The transverse-field Ising model on an 11-site fragment of the face-centred cubic lattice, at Γ = 3

With Pauli matrices on 11 sites, H = C − Γ Σ Xᵢ and C = Σ J ZᵢZⱼ over 22 bonds:
J = 1 on 1–2, 1–3, 2–3, 2–6, 2–7, 2–8, 3–4, 3–7, 3–8, 4–8, 5–6, 5–9, 6–7, 6–9, 6–10, 7–8, 7–9, 7–10, 8–10, 9–10, 9–11, 10–11
Bound the lowest energy E₀.

Bounds are rounded outwards (lower ones down, upper ones up), and the values g(b) are rounded down before they are summed. Errors come from the printed bounds.

C is least, −10, in 16 configurations, such as {3,6,8,9} down, which frustrates 1–2, 2–7, 3–8, 6–9, 7–10, 10–11. So −10 − 11×3 = −43 ≤ E₀ ≤ −33, the energy with every X = 1. Give each site half of its bonds' energy, of size at most ½Σ|J|. Xᵢ anticommutes with that, so E₀ ≥ −4×√(3² + 1²) − 6×√(3² + 2.5²) − √(3² + 3²) ≥ −40.323. That ignores frustration. Sharing out only 0.7C, and bounding the rest by C's minimum, E₀ ≥ −0.3×10 − 4×√(3² + 0.7²) − 6×√(3² + 1.75²) − √(3² + 2.1²) ≥ −39.823.

No off-diagonal element is positive, so E₀ ≥ min Hψ/ψ over configurations, for any ψ > 0 (Barta). Take ψ = r^(C/2) with r = 0.873. If flipping site i raises C by 2bᵢ, then Hψ/ψ = Σ g(bᵢ) with g(b) = −b/2 − 3×0.873ᵇ, which is at least −4.329 at b = 6, −4.022 at 5, −3.743 at 4, −3.497 at 3, −3.287 at 2, −3.119 at 1, −3 at 0, −2.937 at −1, −2.937 at −2, −3.009 at −3, −3.165 at −4, −3.417 at −5, −3.777 at −6. The worst configuration at each value of C:
C | configurations | down spins of the worst | Hψ/ψ
−10 | 16 | {3,6,8,9} | 4g(3) + 3g(2) + 2g(1) + 2g(0) ≥ −36.087
−8 | 48 | {1,6,8,9} | g(5) + 2g(3) + 2g(2) + 2g(1) + 3g(0) + g(−1) ≥ −35.765
−6 | 162 | {2,4,5,10} | 2g(5) + 2g(2) + 2g(1) + 2g(0) + 2g(−1) + g(−2) ≥ −35.667
−4 | 356 | {3,6,8} | g(5) + 2g(3) + g(2) + g(1) + 3g(0) + g(−1) + g(−2) + g(−3) ≥ −35.305
−2 | 376 | {1,6,8} | 2g(5) + g(2) + g(1) + 2g(0) + 2g(−1) + 2g(−2) + g(−3) ≥ −35.207
0 | 336 | {1,4,5,10} | g(5) + 3g(2) + g(0) + 4g(−1) + g(−3) + g(−4) ≥ −34.805
2 | 316 | {3,9} | 2g(5) + 4g(0) + g(−2) + 4g(−3) ≥ −35.017
4 | 152 | {2,4,5} | g(5) + 2g(2) + g(0) + 3g(−1) + g(−2) + g(−3) + g(−4) + g(−5) ≥ −34.935
6 | 106 | {2,3} | 2g(3) + g(2) + g(0) + g(−1) + 3g(−2) + g(−3) + 2g(−5) ≥ −34.872
8 | 96 | {2,4} | g(5) + g(2) + g(0) + 2g(−1) + 2g(−2) + g(−3) + g(−4) + 2g(−5) ≥ −35.065
10 | 26 | {1,4,5} | 3g(2) + g(−1) + g(−2) + 4g(−3) + g(−5) + g(−6) ≥ −34.965
12 | 36 | {3} | g(5) + 2g(0) + 2g(−2) + 2g(−3) + g(−4) + 3g(−5) ≥ −35.33
14 | 12 | {1,4} | 2g(2) + g(−1) + 2g(−2) + 2g(−3) + 3g(−5) + g(−6) ≥ −35.431
18 | 8 | {1} | g(2) + 3g(−2) + 2g(−3) + 4g(−5) + g(−6) ≥ −35.561
22 | 2 | {} | 4g(−2) + 6g(−5) + g(−6) ≥ −36.027
So Barta's bound is E₀ ≥ −36.087.

The eigenvector certifies −34.47144 ≤ E₀ ≤ −34.47143. It has mean X ≈ 0.96, and weight ≈ 0.036 on the 16 minima of C. Optimized Barta and Rayleigh bounds, with sizes counted after symmetry, and errors from that upper end relative to the 1.47143 that it gains below −33:
  log ψ ∝ C (1 parameter): −36.073 (109%) and −34.445 (1.8%)
  a weight per bond (7 parameters): −35.559 (74%) and −34.453 (1.3%)
  + ZᵢZⱼ at distance 2 (14 parameters, 0.1 s): −34.698 (15%) and −34.47056 (0.059%)
  + all ZᵢZⱼ (18 parameters): −34.586 (7.8%) and −34.47120 (0.016%)
  + any function of each bᵢ (28 parameters, 0.2 s): −34.502 (2.1%) and −34.47141 (<0.01%)
Minimizing ⟨H⟩ subject only to ⟨O†O⟩ ≥ 0 needs no enumeration. It gives −34.517 (3.1%; 58 moments) with O spanned by 1 and single Paulis, −34.517 (3.1%; 148 moments) with bond ZZ too and −34.47206 (0.043%; 1038 moments, 2 s) with all bond strings.

The two simple lower bounds at other fields, each retuned, with wC shared out among the sites and the rest bounded by C's minimum:
Γ | w | anticommutation ≥ | r | Barta ≥ | E₀ ≤
0.25 | 0.05 | −12.49 | 0.58 | −11.24 | −10.65
1 | 0.25 | −19.95 | 0.747 | −16.84 | −14.79
10 | 1 | −112.49 | 0.9541 | −111.14 | −110.50